How much charge puts AlH¹³⁺'s 1sσ level at −800/9?

An electron in ℝ³ has H = −½Δ − λ(13/r_A + 1/r_B) in atomic units, with A and B fixed 0.15 apart. 1sσ is the lowest level with axial angular momentum 0. We enclose the coupling λ at which its energy is −800/9.

Bounds are rounded outwards (lower ones down, upper ones up), and the denominator ⟨P·WP⟩ is rounded down. Gaps come from the printed bounds.

Put ξ = (r_A+r_B)/0.15, η = (r_B−r_A)/0.15 and ψ = e^(−ξ)P(ξ,η). Times 2r_Ar_B, the equation becomes LP = λWP, with W = 2.1ξ + 1.8η ≥ 0.3 and
LP = −(ξ²−1)(P_ξξ − 2P_ξ) − 2ξ(P_ξ − P) − (1−η²)(P_ηη − P) + 2ηP_η.
L is symmetric for the weight e^(−2ξ), under which ξ and η are independent, with ⟨ξ⟩ = 3/2, ⟨ξ²⟩ = 5/2, ⟨η²⟩ = 1/3, ⟨η⁴⟩ = 1/5, ⟨η⁶⟩ = 1/7, ⟨η⁸⟩ = 1/9 and ⟨η¹⁰⟩ = 1/11.

λ is the lowest eigenvalue of this problem, and Temple's bound needs a floor ρ under the second. The values of 1/λ are the eigenvalues of the attraction relative to −½Δ + 800/9. For one charge Z they are (3/40)Z times 1 (once), 1/2, 1/3, …, from hydrogen's levels at m = 0. By Weyl's inequality, the sum's second is at most A's second plus B's first. So 1/λ₂ ≤ (39/40)(1/2) + (3/40)(1), and ρ = 16/9 will do. Adding the two top ones already gives λ ≥ 20/21.

L acts as
L(1) = 1 + 2ξ − η²,
L(η) = 3η + 2ξη − η³,
L(η²) = −2 + 7η² + 2ξη² − η⁴,
L(η³) = −6η + 13η³ + 2ξη³ − η⁵,
so P = 15 + 14η + 7η² + 2η³ has LP = 1 + 30ξ + 30η + 28ξη + 34η² + 14ξη² + 12η³ + 4ξη³ − 7η⁴ − 2η⁵ and WP = 31.5ξ + 27η + 29.4ξη + 25.2η² + 14.7ξη² + 12.6η³ + 4.2ξη³ + 3.6η⁴.
Then ⟨P·LP⟩/⟨P·WP⟩ ≈ 1537.232/1554.360, the mean, is between 0.98898 and 0.98899, so λ ≤ 0.98899. The residual f = LP − 0.99WP is
1 − 1.185ξ + 3.27η − 1.106ξη + 9.052η² − 0.553ξη² − 0.474η³ − 0.158ξη³ − 10.564η⁴ − 2η⁵.
Averaged over η, f² is about 5.957 − 6.900ξ + 2.383ξ², and its exact coefficients give ⟨f²⟩ ≤ 1.57. The variance is at most ⟨f²/W⟩/⟨P·WP⟩, and W ≥ 0.3 puts that under 1.57/(0.3×1554.360) ≤ 0.00337. Temple's bound, mean − variance/(ρ − mean), is λ ≥ 0.98898 − 0.00337/(16/9 − 0.98899) ≥ 0.9847.

Goerisch's device recovers what W ≥ 0.3 wastes: for any polynomial w, ⟨f²/W⟩ ≤ 2⟨fw⟩ − ⟨Ww²⟩ + ⟨(f−Ww)²⟩/0.3. From 5.24 at w = 0, the best w of degrees (0,1) in ξ and η gives 4.92 (λ ≥ 0.98496), (1,2) gives 2.89 (λ ≥ 0.98662), (1,4) gives 0.703 (λ ≥ 0.98840), (2,6) gives 0.477 (λ ≥ 0.98859) and (4,8) gives 0.434 (λ ≥ 0.98862).

At w = 0, dropping any term but the 15 from 15 + 14η + 7η² + 2η³ leaves only λ ≤ 1.14 without 14η, [0.34, 1.02] without 7η² and [0.935, 0.991] without 2η³.

Lehmann's method maximizes Temple's bound over all P of given degrees in ξ and η, still with ρ = 16/9. The small w has the same degrees as P, and the large w, which the gap refers to, one more in ξ and two more in η. Each row raises whichever degree turns out to help more.
degrees | λ ≥ (small w) | λ ≥ (large w) | λ ≤ | gap/λ | time
(0,0) | none | 0.695 | 1.165 | 48% | 2 ms
(0,1) | 0.762 | 0.961 | 1.008 | 4.8% | 3 ms
(0,2) | 0.9675 | 0.9851 | 0.9899 | 0.49% | 4 ms
(0,3) | 0.98641 | 0.98847 | 0.98896 | 0.050% | 6 ms
(0,4) | 0.98751 | 0.98868 | 0.98893 | 0.025% | 9 ms
(1,4) | 0.988724 | 0.988835 | 0.988869 | 0.0034% | 20 ms
(2,4) | 0.9888323 | 0.9888569 | 0.9888663 | 0.00095% | 50 ms
(2,5) | 0.9888473 | 0.9888612 | 0.9888660 | 0.00049% | 80 ms
(3,5) | 0.98886229 | 0.98886477 | 0.98886576 | 0.00010% | 0.1 s

By scaling, charges 13 and 1 at the distance 0.15λ have the energy (−800/9)/λ². By the virial theorem, distance times energy falls as they part, so AlH¹³⁺ at 0.15 has 1sσ below (−800/9)/0.988866 ≤ −89.88.